Ground state of a quantum graph with one independent loop and four Dirichlet ends

The wires are AB, AC, EF, FO of length 1; AF, BD, CE, BO, CO, EO of length 2. On each, the Hamiltonian is −d²/dx². At an end marked O, ψ = 0. At the vertices A to F, ψ is continuous and its outgoing slopes add up to zero. Bound the lowest level λ₁.

Bounds are rounded outwards (lower ones down, upper ones up), and the tabulated energies are rounded up. Gaps come from the printed bounds.

The total length is 16, and cutting BD would isolate a part from O, so rearrangement onto an interval with one free end gives λ₁ ≥ π²/1024 ≥ 0.00963.

The torsion function w solves −w″ = 1. Its vertex values, named after the vertices, obey Σ(own − neighbour's)/ℓ = Σℓ/2, summed over a vertex's wires, of lengths ℓ:

5A − 2B − 2C − F = 4
−2A + 4B − D = 5
−2A + 4C − E = 5
−B + D = 2
−C + 4E − 2F = 5
−A − 2E + 5F = 4

So (A, B, C, D, E, F) = (1271, 1300, 1104, 1688, 904, 771)/194.

wire | ℓ | w, with x from the first end | maximum | ∫w | ∫w²
AB | 1 | 1271/194 + 63x/97 − x²/2 | 6.762 at x = 63/97 | 6.710 | 45.0
AC | 1 | 1271/194 − 35x/97 − x²/2 | 6.552 at A | 6.204 | 38.6
AF | 2 | 1271/194 − 28x/97 − x²/2 | 6.552 at A | 11.192 | 63.8
BD | 2 | 650/97 + 2x − x²/2 | 8.701 at D | 16.069 | 129.8
CE | 2 | 552/97 + 47x/97 − x²/2 | 5.808 at x = 47/97 | 11.017 | 60.9
EF | 1 | 452/97 − 18x/97 − x²/2 | 4.660 at E | 4.400 | 19.4
BO | 2 | 650/97 − 228x/97 − x²/2 | 6.701 at B | 7.368 | 34.7
CO | 2 | 552/97 − 179x/97 − x²/2 | 5.691 at C | 6.357 | 25.7
EO | 2 | 452/97 − 129x/97 − x²/2 | 4.660 at E | 5.326 | 17.8
FO | 1 | 771/194 − 337x/97 − x²/2 | 3.974 at F | 2.070 | 5.6

For a positive function, the least value of −w″/w is a lower bound (Barta), so λ₁ ≥ 1/max w ≥ 0.1149. As a trial state, w gives λ₁ ≤ ∫w/∫w² ≈ 76.71/441.3, at most 0.1739.

Grounding one more vertex (ψ = 0 there) gives a lowest level of at most λ₂. The new torsion function peaks at 13/3 for A, 4 for B, 260/41 for C, 4.956 for D, 280/37 for E and 289/39 for F. With B grounded it has A = 11/4, C = 7/2, D = 2, E = 7/2, F = 11/4 and peaks on CE, so Barta gives λ₂ ≥ 0.250.

With more digits, the energy of w is 76.715/441.27 ≈ 0.17385, and its variance is 16/441.27 − 0.17385² ≈ 0.00604. Temple's bound is 0.17385 − 0.00604/(0.25 − 0.17385), so λ₁ ≥ 0.0945, no better than Barta's 0.1149. Each further step solves −v″ = w and replaces w by v. The table gives its energy and variance, and Temple's bound both with λ₂ ≥ 0.25 and with λ₂ ≥ 0.389, which an exact count of levels proves.

step | upper | variance | lower, with 0.25 | with 0.389 | smaller gap/upper | time so far
1 | 0.17386 | 0.00604 | 0.0945 | 0.1457 | 16% | <1 ms
2 | 0.1680 | 0.00025 | 0.1649 | 0.1668 | 0.71% | 2 ms
3 | 0.167115 | 4.4×10⁻⁵ | 0.16658 | 0.16691 | 0.12% | 4 ms
4 | 0.1669539 | 8.05×10⁻⁶ | 0.166856 | 0.166917 | 0.022% | 6 ms